Stretching zero-point energy of FZnBr

Consider the 2 bonds of FZnBr, leaving out all other motion: 1 is Zn–F (1.751 Å, a = 1.82 Å⁻¹); 2 is Zn–Br (2.225 Å, a = 1.4 Å⁻¹). With Δrᵢ a bond's extension and aᵢ its Morse parameter, let xᵢ = aᵢΔrᵢ ∈ ℝ, pᵢ = −i∂/∂xᵢ and yᵢ = 1 − exp(−xᵢ). Wilson's kinetic matrix and B3LYP/def2-TZVPP force constants, rounded and without couplings under 0.4%, give symmetric matrices g and f. In cm⁻¹, H = p·gp + y·fy, with

p·gp = 3.81p₁² + 0.936p₂² − 1.3p₁p₂,
y·fy = 29200y₁² + 28200y₂².

Bound its lowest eigenvalue E. All claims are about this model, not about experiment.

Bounds, including any figure marked "at least" or "at most", are rounded outwards (lower ones down, upper ones up); within lower bounds, ε and d·η/2 are rounded up, and the bonds' energies down, while the full N is shrunk slightly. The percentages below come from the printed numbers.

Uncoupled, each bond would be a Morse oscillator with energy √(gᵢᵢfᵢᵢ) − gᵢᵢ/4, in all 332.592 + 162.232 = 494.824. Since |2gᵢⱼpᵢpⱼ| ≤ ε(gᵢᵢpᵢ² + gⱼⱼpⱼ²) for ε = |gᵢⱼ|/√(gᵢᵢgⱼⱼ), and likewise for f, paying for the cross terms leaves the shares (0.655, 0.655) of the gᵢᵢ and (1, 1) of the fᵢᵢ. So E ≥ 269.32 + 131.33 = 400.65, and with one quantum in bond 2 the next level is at least 662.4.

Completing a square with any vector field F(x) gives p·gp ≥ div F − F·g⁻¹F. Take F = N(y − η) for a matrix N with diagonal d, so that div F = Σdᵢ(1 − yᵢ), and put η = f⁻¹d/2. What remains is a quadratic form, and

E ≥ tr N − d·η/2 whenever f − Nᵀg⁻¹N ⪰ 0.

For N = diag(287, 119.7) that matrix has the pivots 4680, 42.9, and E ≥ 406.7 − 0.84. The choice N = √(gf) makes the matrix vanish. Its trace is half the sum of the harmonic frequencies 299.8, 678.7, which before their rounding is at least 489.2893. It has d = (331.36, 157.93) and η = (0.00567, 0.00280), whose unrounded values give d·η/2 ≤ 1.1612. A rounded version that passes the test exactly is N = [331.35, −37.46; −38.79, 157.92], which gives 488.108.

From above, take the product of exp(−bᵢ(1 − mᵢ)xᵢ + bᵢyᵢ), with b = (87.54, 173.6) and means ⟨y⟩ = m = (0.00571, 0.00288). Its energy is 246.82 (kinetic) + 246.82 (variances) + 1.19 (m·fm). Ritz's method multiplies it by polynomials in y. Each distance below is to the best opposite bound, 488.137186 or 488.137217, relative to the anharmonic correction 1.1612.

method | bound | distance | time
N diagonal | ≥ 405.86 | 7090% | 20 ms
N full (4 entries) | ≥ 488.1281 | 0.79% | 2 ms
degree 0 (1 function) | ≤ 494.9 | 582% | 10 ms
degree 2 (6 functions) | ≤ 488.26 | 11% | 10 ms
degree 4 (15 functions) | ≤ 488.1403 | 0.27% | 10 ms
degree 6 (28 functions) | ≤ 488.13729 | 0.0090% | 10 ms
degree 8 (45 functions) | ≤ 488.137217 | 0.0027% | 10 ms

Temple's inequality, with the variance 0.005250 at degree 8 and the next level's bound 662.4, gives E ≥ 488.137186. That beats the full N. So 488.137186 ≤ E ≤ 488.137217 for FZnBr, and the uncoupled value is too high by at least 6.6.

Relative to the diagonal, bonds 1 and 2 are coupled by −0.344 in g and 0 in f, and their y's have correlation −0.166 in the Ritz state. Ignoring it costs at most 83 from below (N diagonal) and at most 6.8 from above (a product).

Gaps and ratios use the printed bounds unless stated. Intermediate decimals and uncertified values are each rounded from full precision. The final lower bound is from Temple's inequality. The rounded N that is printed proves less.